Quantum bond vibrations in a C₁₅H₁₃⁻ skeleton with one five-membered ring and one eight-membered ring

In a Su–Schrieffer–Heeger model without Coulomb terms, 16 π electrons in all, each of spin ½, move on 15 carbon atoms, bonded along 1–2–3–4–5–6–7–8–9–10–6, 5–15–14–13–12–11–7. The one-electron matrix h has −t on each of the 16 bonds, and each t is the coordinate of its own untruncated oscillator, with the potential (t − 1)²/κ and the quantum ω. In units of an unstrained bond's hopping, κ = 0.8 and ω = 0.1. Enclose the ground energy E, counted from the free oscillators' zero-point energy.

Bounds are rounded outwards (lower ones down, upper ones up), and both terms of a bond's energy are rounded so as to lower it. The tables' gaps come from the printed numbers.

At t = 1, det(x + h) = x(x² + x − 1)²(x¹⁰ − 2x⁹ − 11x⁸ + 22x⁷ + 40x⁶ − 80x⁵ − 57x⁴ + 110x³ + 33x² − 46x − 11). The occupied Hückel levels are −2.364, −1.839, −1.706, −1.449, −1.059, −0.618, −0.618, 0, which give −19.306. A Lewis structure that doubles 2–3, 4–5, 6–10, 7–11, 8–9, 12–13, 14–15, at t = 1.8, gives E ≤ −7·2.8 = −19.6.

At any geometry the electrons' energy is at least −tr|X| + μ, with X = h − μ, and tr|X| ≤ tr(A + XA⁻¹X)/2 for every matrix A > 0. That is quadratic in the t's, so H lies above a set of softened harmonic oscillators. For μ = 0 and a diagonal A, each atom adds −A/2. A bond gains −ct², with c the mean of 1/A on its two atoms, and its ground energy is −c/(1 − κc) + (ω/2)(√(1 − κc) − 1).
A = 2.3, as in McClelland's bound, gives E ≥ −15·1.15 − 16(0.6667 + 0.0097) = −28.0724. Better, take A = 1.7 on the one atom with one bond, 2.2 on the eleven atoms with two bonds and 2.6 on the three atoms with three bonds:
one bond of type 1–2: c = 195/374, 1 − κc = 109/187, energy −0.8945 − 0.0119
eight bonds of type 2–2: c = 5/11, 1 − κc = 7/11, energy −0.7143 − 0.0102
five bonds of type 2–3: c = 60/143, 1 − κc = 95/143, energy −0.6316 − 0.0093
two bonds of type 3–3: c = 5/13, 1 − κc = 9/13, energy −0.5556 − 0.0084
So E ≥ −(1·1.7 + 11·2.2 + 3·2.6)/2 − 1·0.9064 − 8·0.7245 − 5·0.6409 − 2·0.564 = −27.8849.

From above, relaxing the bonds to t = 1 + κp, with p the bond order, moves the levels to −3.41, −2.76, −2.56, −2.18, −1.58, −1.07, −0.90, −0.26, at an elastic cost of 5.129. From the unrounded levels, that determinant gives E ≤ −24.307, and mixing in states with one phonon and one electron–hole pair gives E ≤ −24.363 (40 ms). The unrounded levels' HOMO–LUMO gap goes from 0.233 to 0.838. The tables give upper minus lower bound relative to the upper bound's gain over Hückel, here 5.057. The choice A = |X|, with μ at the Fermi level, makes the inequality exact at one geometry. At the relaxed one its diagonal is 1.59, 2.10, 1.92, 1.96, 2.20, 2.19, 2.22, 1.94, 1.98, 1.94, 1.90, 1.96, 1.90, 1.96, 1.84. The first two rows are worked above, and the last bound is a separate certificate with a full matrix A.
A | E ≥ | gap
a number | −28.0724 | 73%
by number of bonds | −27.8849 | 70%
|X| with every t ≈ 1.48 | no bound: the oscillators are unstable | undefined
|X| at the relaxed geometry | no bound: the oscillators are unstable | undefined
optimized (60 ms) | −24.620 | 5.1%

The optimized A leaves frequencies of 0.27, 0.39, 0.48, 0.50, 0.52, 0.56, 0.60, 0.61, 0.64, 0.72, 0.74, 0.76, 0.78, 0.79, 0.80, 0.83 times ω. Against the determinant it loses 0.313, 4.0% of that in the potential's minimum and 96.0% in zero-point energy, while the phonon admixture gains 0.056. Uncertified:
bonds | Hückel p | relaxed t | mean t in the lower bound
1–2 | 0.85 | 1.74 | 1.72
2–3 | 0.51 | 1.31 | 1.32
3–4 | 0.74 | 1.68 | 1.65
4–5 | 0.52 | 1.33 | 1.36
5–6 | 0.34 | 1.24 | 1.27
5–15 | 0.68 | 1.63 | 1.56
6–7 | 0.54 | 1.45 | 1.42
6–10 | 0.64 | 1.51 | 1.50
7–8 | 0.58 | 1.49 | 1.48
7–11 | 0.43 | 1.27 | 1.31
8–9 | 0.66 | 1.52 | 1.52
9–10 | 0.62 | 1.51 | 1.50
11–12 | 0.77 | 1.69 | 1.64
12–13 | 0.50 | 1.30 | 1.35
13–14 | 0.74 | 1.68 | 1.61
14–15 | 0.53 | 1.32 | 1.39

one change | range of relaxed t | E ≥, relaxed A | E ≥, optimized A | E ≤ | gap
ω = 0.03 | as above | unstable | −24.405 | −24.324 | 1.6%
ω = 0.3 | as above | unstable | −25.182 | −24.459 | 14%
ω = 0.5 | as above | unstable | −25.688 | −24.541 | 22%
ω = 1 | as above | unstable | −26.817 | −24.704 | 39%
κ = 0.1 | 1.03 to 1.09 | −19.984 | −19.982 | −19.928 | 8.7%
κ = 0.2 | 1.07 to 1.17 | −20.655 | −20.649 | −20.553 | 7.7%
κ = 0.3 | 1.10 to 1.26 | −21.322 | −21.312 | −21.180 | 7.0%
κ = 1.2 | 1.34 to 2.13 | unstable | −27.290 | −26.967 | 4.2%
κ = 1.5 | 1.41 to 2.43 | unstable | −29.315 | −28.949 | 3.8%